Ground-state bootstrap of coupled anharmonic modes

On the whole of ℝ³, with ħ = 1, H = ½(p_x² + p_y² + p_z²) + V and
  V = 0.5x² + 0.5x⁴ + 2y² + 0.25z⁴ + 0.5x²y² + 0.25x³y + yz.
Bound the ground energy E₀ on both sides.

Bounds, including derived ones, are rounded outwards (lower ones down, upper ones up). Widths and growth factors come from the printed numbers, and keep two significant digits.

The ground state is invariant under (x, y, z) → (−x, −y, −z). The partial derivatives of V are
  V_x = 2x³ + 0.75x²y + xy² + x
  V_y = 0.25x³ + x²y + 4y + z
  V_z = z³ + y
Stationarity, ⟨[H, O]⟩ = 0, gives
  O = xp_x: ⟨p_x²⟩ = 2⟨x⁴⟩ + 0.75⟨x³y⟩ + ⟨x²y²⟩ + ⟨x²⟩
  O = yp_y: ⟨p_y²⟩ = 0.25⟨x³y⟩ + ⟨x²y²⟩ + 4⟨y²⟩ + ⟨yz⟩
  O = zp_z: ⟨p_z²⟩ = ⟨z⁴⟩ + ⟨yz⟩
  O = xp_y − yp_x: 0.25⟨x⁴⟩ − ⟨x³y⟩ − 0.75⟨x²y²⟩ − ⟨xy³⟩ + 3⟨xy⟩ + ⟨xz⟩ = 0
  O = xp_z − zp_x: −2⟨x³z⟩ − 0.75⟨x²yz⟩ − ⟨xy²z⟩ + ⟨xz³⟩ + ⟨xy⟩ − ⟨xz⟩ = 0
So E₀ = ⟨ε⟩, with ε = 1.5x⁴ + 0.75x³y + 1.5x²y² + 0.75z⁴ + x² + 4y² + 2yz.

Every state has ⟨O†O⟩ ≥ 0, and the ground state also has ⟨O†[H, O]⟩ ≥ 0, as O cannot lower its energy. For O = ∂_x + W, with a polynomial W, these are ⟨P⟩ ≥ 0 and ⟨N⟩ ≥ 0, where
  P = xV_x + W² − W_x, N = ½V_xx − 2WV_x + 0.5|∇W|², and likewise in the other variables.

From below:
  O = ∂_x + 1.3x: P₁ = 2x⁴ + 0.75x³y + x²y² + 2.69x² − 1.3
  O = ∂_y + 1.9y + 0.4z: P₂ = 0.25x³y + x²y² + 7.61y² + 2.52yz + 0.16z² − 1.9
  O = ∂_z + 0.4y + 0.7z: P₃ = z⁴ + 0.16y² + 1.56yz + 0.49z² − 0.7
  ε − 0.5P₁ − 0.5P₂ − 0.5P₃ = 0.5x⁴ + 0.25x³y + 0.5x²y² + 0.25z⁴ − 0.345x² + 0.115y² − 0.04yz − 0.325z² + 1.95
This equals 1.77 + Σ vᵀGv, where the positive pivots of G's Gaussian elimination show that it is a sum of squares:
  v = (z², xy, x², 1), G = [0.25, 0, 0, −0.1655; 0, 0.5, 0.125, 0; 0, 0.125, 0.5, −0.1725; −0.1655, 0, −0.1725, 0.18], pivots ≈ 0.25, 0.50, 0.47, 0.0070
  v = (z, y), G = [0.006, −0.02; −0.02, 0.115], pivots ≈ 0.0060, 0.048
Hence E₀ ≥ 1.77.

From above:
  O = ∂_x + 2.1x: N₄ = −8.4x⁴ − 3.15x³y − 4.2x²y² − 1.2x² + 0.75xy + 0.5y² + 2.705
  O = ∂_y + 2.1y: N₅ = −1.05x³y − 4.2x²y² + 0.5x² − 16.8y² − 4.2yz + 4.205
  O = ∂_z + 1.8z: N₆ = −3.6z⁴ − 3.6yz + 1.5z² + 1.62
  −ε − 0.27N₄ − 0.25N₅ − 0.27N₆ = 0.768x⁴ + 0.363x³y + 0.684x²y² + 0.222z⁴ − 0.801x² − 0.2025xy + 0.065y² + 0.022yz − 0.405z² − 2.219
This equals −2.63 + Σ vᵀGv:
  v = (z², xy, x², 1), G = [0.222, 0, 0, −0.205; 0, 0.684, 0.1815, −0.10125; 0, 0.1815, 0.768, −0.4005; −0.205, −0.10125, −0.4005, 0.411], pivots ≈ 0.22, 0.68, 0.72, 0.013
  v = (z, y), G = [0.005, 0.011; 0.011, 0.065], pivots ≈ 0.0050, 0.041
Hence E₀ ≤ 2.63.

Give weight 1 to x, y and z and weight 2 to each momentum. Both conditions, for all O up to a total weight, and stationarity, for products of two such O, form a semidefinite program in the moments. Its least and greatest ⟨H⟩ bound E₀, and its duals are checked exactly. The width between the bounds is relative to the zero-point energy, E₀ − min V ≈ 2.13.

constraints | free moments | lower | upper | width | seconds
⟨V⟩ with position moments only | 21 | −0.0157 | none | — | 0.1
weight 2, without ⟨O†[H, O]⟩ ≥ 0 | 18 | 1.82 | none | — | 0.2
weight 2 (13 operators) | 18 | 1.82 | 2.58 | 0.36 | 0.3
weight 3 (32 operators) | 52 | 2.1134 | 2.144 | 0.014 | 1
weight 4 (71 operators) | 109 | 2.115816 | 2.11618 | 1.7×10⁻⁴ | 12
weight 5 (140 operators) | 225 | 2.11582725 | 2.11582775 | 2.3×10⁻⁷ | 140

Trial states give E₀ ≤ 2.154 (Hartree product) and E₀ ≤ 2.11582729 (24 oscillator states a variable). The bootstrap's upper bound passes the first at weight 3.

With constraints left out at weight 4, each bound's distance from the opposite end of the best interval, [2.11582725, 2.11582729], grows by the factor in brackets:

restriction | lower | upper
momenta appear in no product | 2.1099 (×530) | 2.49 (×1100)
no product of two momenta | 2.115733 (×8.4) | 2.11633 (×1.4)
no O above weight 2 mixes three variables | 2.115816 (×1.0) | 2.11620 (×1.1)
⟨O†O⟩ only without momenta | 2.035 (×7200) | 2.154 (×110)
⟨O†[H, O]⟩ ≥ 0 only to weight 3, stationarity kept | 2.1134 (×210) | 2.144 (×80)

The same constraints bound other means. The further columns are uncertified.

mean of | certified at weight 4 | a loose optimum at weight 2, without ⟨O†[H, O]⟩ ≥ 0 | Hartree product state
x² | [0.29570, 0.29584] | 0.3779 | 0.30
y² | [0.25682, 0.25691] | 0.28 | 0.24
z² | [0.4861, 0.4877] | 0.72 | 0.46
xy | [−0.007873, −0.007832] | −0.0063 | 0 within 10⁻⁴
yz | [−0.07675, −0.07641] | −0.13 | 0 within 10⁻⁴
xz | [0.00387, 0.00401] | 0.0054 | 0 within 10⁻⁴
x⁴ | [0.24518, 0.24531] | 0.1428 | 0.24
p_x² | [0.85399, 0.85412] | 0.66 | 0.85

The loose optimum has ⟨x⁴⟩/⟨x²⟩² = 1.00, as if |x| took a single value, while the true ratio is in [2.801, 2.806]. The covariance of x and y is in [−0.007873, −0.007832], so they are anticorrelated. The harmonic approximation min V + ½Σω, with min V ≈ −0.016 and ω ≈ 0.68, 1.01, 2.07, gives 1.864, which is provably too low.